The best order of 5 unequal ions in a linear harmonic trap

5 classical particles move on the x axis: 2 of kind A (charge q = 1, trap energy x²), 2 of kind B (charge q = 3, trap energy 1.5x²) and 1 of kind C (charge q = 4, trap energy 2x²). A pair at distance r adds qq′/r. Find the order in the ground state, and enclose its energy E₀.

Bounds, including the cost of other orders, are rounded outwards (lower ones down, upper ones up), and the closest rival's energy down and its slack up. Percentages come from the printed bounds.

Clusters first. Write each trap energy as kx²/2. The k total 14, so Lagrange's identity bounds the trap energy below by Σ_pairs kk′r²/28, and each pair can be minimized alone.
pair | number | energy | best r | minimum
AA | 1 | (1/7)r² + 1/r | 1.518 | 0.9880
AB | 4 | (3/14)r² + 3/r | 1.913 | 2.3524
AC | 2 | (2/7)r² + 4/r | 1.913 | 3.1365
BB | 1 | (9/28)r² + 9/r | 2.41 | 5.6013
BC | 2 | (3/7)r² + 12/r | 2.41 | 7.4684
So E₀ ≥ 37.20. The sum of a triple's three such pair energies has the minimum (certified as below) AAB 6.161 (×2), AAC 7.834 (×1), BAB 10.846 (×2), BAC 13.612 (×4), BCB 22.733 (×1). Each pair lies in 3 triples, and dividing the total by 3 gives E₀ ≥ 39.67. The 5 clusters of 4, divided by 3, give 42.06.

In a fixed order each pair energy is convex in x′ − x, so it lies above its tangent at trial positions, a constant force qq′/r². The particles then decouple. With G the net force on one from the others, minimizing kx²/2 − Gx gives E ≥ E_trial − Σ (kx − G)²/(2k) for that whole order. Take BAACB at −2.03, −0.98, −0.38, 0.6, 2.13. For each later particle, a row gives the distance, the pair energy and the force on that particle.
B₁ | 1.05, 2.85714, 2.7211 | 1.65, 1.81818, 1.1019 | 2.63, 4.56274, 1.7349 | 4.16, 2.16346, 0.5201
A₂ | 0.6, 1.66667, 2.7778 | 1.58, 2.53165, 1.6023 | 3.11, 0.96463, 0.3102
A₃ | 0.98, 4.08163, 4.1649 | 2.51, 1.19522, 0.4762
C₄ | 1.53, 7.84314, 5.1262
particle | G | kx | slack
B₁ | −6.078 | −6.09 | 2.40×10⁻⁵
A₂ | −1.9692 | −1.96 | 2.12×10⁻⁵
A₃ | −0.7614 | −0.76 | 4.90×10⁻⁷
C₄ | 2.3759 | 2.4 | 7.26×10⁻⁵
B₅ | 6.4327 | 6.39 | 0.000304
The rows' pair energies sum to 11.40152 + 5.16295 + 5.27685 + 7.84314, and the trap adds 14.81150. The minimum for BAACB is therefore in [44.49553, 44.49596].

trial for BAACB | lower | upper | gap/E₀
equal spacing 1 from −2.1, matched to the equilibrium | 21 | 48 | 61%
equilibrium rounded to 0.1 | 44.38 | 44.52 | 0.31%
equilibrium rounded to 0.01 | 44.49553 | 44.49596 | 0.00097%
equilibrium rounded to 0.001 | 44.4958556 | 44.4958614 | 1.3×10⁻⁵%
Measured from the final upper bound, the cluster bounds leave 16%, 11% and 5.5%.

The closest rival, BBAAC, taken at −2.16, −0.78, 0.1, 0.69, 1.8, has the unbalanced forces 0.032, 0.001, 0.005, 0.004, −0.001, so it can't go below its energy less its slack, 44.5617 − 0.0002 = 44.5615. Certifying all 16 orders (up to reflection) at their equilibria, in interval arithmetic, took 0.03 s.
rank | order | spacings | E, at least
1 | BAACB | 1.05, 0.60, 0.98, 1.53 | 44.4958599
2 | BBAAC | 1.38, 0.88, 0.59, 1.11 | 44.5616
3 | BACAB | 1.08, 1.00, 1.00, 1.08 | 44.684
4 | BABAC | 1.06, 0.87, 0.88, 1.13 | 44.949
5 | BAABC | 1.04, 0.59, 0.86, 1.46 | 44.957
6 | ACABB | 1.05, 1.03, 0.91, 1.38 | 46.28
7 | ABACB | 0.92, 0.93, 1.00, 1.53 | 46.35
8 | ABCAB | 0.92, 1.38, 0.99, 1.07 | 46.71
9 | ABABC | 0.92, 0.92, 0.88, 1.46 | 46.80
10 | ACBAB | 1.05, 1.37, 0.87, 1.06 | 46.84
11 | ABBAC | 0.92, 1.24, 0.88, 1.13 | 46.93
12 | AACBB | 0.67, 0.95, 1.37, 1.38 | 47.43
13 | AABCB | 0.66, 0.84, 1.35, 1.52 | 47.57
14 | AABBC | 0.65, 0.83, 1.21, 1.46 | 48.00
15 | ABCBA | 0.92, 1.38, 1.38, 0.92 | 48.79
16 | ABBCA | 0.91, 1.24, 1.37, 1.04 | 48.88
The first equilibrium's energy is at most 44.4958600. So 44.4958599 ≤ E₀ ≤ 44.4958600, and the ground state is BAACB. Any inequivalent order costs at least 0.065 more, about 0.15% of E₀.